A sum of squares for an Ising model with Dzyaloshinskii–Moriya terms on a star with five arms

Each site has a spin ½ with Pauli matrices X, Y, Z, and a string is a product of these. Enclose the lowest eigenvalue E₀ of
  H = Z₁Z₂ + Z₁Z₃ + Z₁Z₄ + Z₁Z₅ + Z₁Z₆ + 2X₁Z₂ − 2Z₁X₂ + 2X₁Z₃ − 2Z₁X₃ + 2X₁Z₄ − 2Z₁X₄ + 2X₁Z₅ − 2Z₁X₅ + 2X₁Z₆ − 2Z₁X₆

Bounds are rounded outwards (lower ones down, upper ones up). Percentages come from the rounded numbers as printed.

Giving each term its own lowest eigenvalue, E₀ ≥ −25. The aim is to write the energy as a constant plus squares A†A, whose means cannot be negative. H is unchanged by the site permutations (2 3 4 5 6) and (2 3). Average the ground state over the group that these generate, and write ≃ between operators that then have equal means. Then H ≃ 5Z₁Z₂ + 10X₁Z₂ − 10Z₁X₂. In A†A, two strings with real coefficients leave a cross term only if they commute, and a relative factor i reverses that. Take
  A₁ = 8Z₁ + 4Z₅ − 6X₅ − 2iX₁Y₃ − 2iX₁Y₄ − iY₁X₅ + 6iY₁Z₅ + 2iX₁Y₅ − 2iX₁Y₆
    A₁†A₁ = 169 + 60Z₁Z₅ − 120Z₁X₅ + 32Y₁Y₃ + 32Y₁Y₄ + 120X₁Z₅ − 96Y₁Y₅ + 32Y₁Y₆ + 8Y₃Y₄ − 8Y₃Y₅ + 8Y₃Y₆ − 8Y₄Y₅ + 8Y₄Y₆ − 8Y₅Y₆ ≃ 169 + 60Z₁Z₂ − 120Z₁X₂ + 120X₁Z₂
Let W = A₁†A₁, and compare it with the energy term by term:
operator | coefficient in W | in 12H
Z₁Z₂ | 60 | 60
X₁Z₂ | 120 | 120
Z₁X₂ | −120 | −120
1 | 169 | 0
So 12H ≃ W − 169. As ⟨W⟩ ≥ 0, E₀ ≥ −169/12 ≥ −14.0834.

For an upper bound, take these blocks side by side (unnormalized, with Z = 1 on ↑):
  2|↑↑↑⟩ − 5|↓↑↑⟩ + 2|↓↑↓⟩ + 2|↓↓↑⟩ − |↓↓↓⟩ on sites 1, 3 and 4, with ⟨X₁⟩ = ⟨X₁Z₃⟩ = ⟨X₁Z₄⟩ = ⟨Z₁Z₃⟩ = ⟨Z₁Z₄⟩ = −10/19, ⟨Z₁⟩ = −15/19, ⟨Z₁X₃⟩ = ⟨Z₁X₄⟩ = 12/19
  3|↑⟩ − |↓⟩ on site 2, with ⟨X₂⟩ = −3/5, ⟨Z₂⟩ = 4/5
  3|↑⟩ − |↓⟩ on site 5, with ⟨X₅⟩ = −3/5, ⟨Z₅⟩ = 4/5
  3|↑⟩ − |↓⟩ on site 6, with ⟨X₆⟩ = −3/5, ⟨Z₆⟩ = 4/5
A term's mean is the product of its parts' means in the blocks. This gives ⟨H⟩ = (−15/19)·(4/5) − 10/19 − 10/19 + (−15/19)·(4/5) + (−15/19)·(4/5) + 2·(−10/19)·(4/5) − 2·(−15/19)·(−3/5) + 2·(−10/19) − 2·(12/19) + 2·(−10/19) − 2·(12/19) + 2·(−10/19)·(4/5) − 2·(−15/19)·(−3/5) + 2·(−10/19)·(4/5) − 2·(−15/19)·(−3/5) = −246/19 ≤ −12.9473.

Hence −14.0834 ≤ E₀ ≤ −12.9473, a gap of 8.8% of the trial energy's depth below the spectrum's mean (at 0). Numerically (uncertified) E₀ ≈ −13.4836, so the lower bound has 53% of the slack.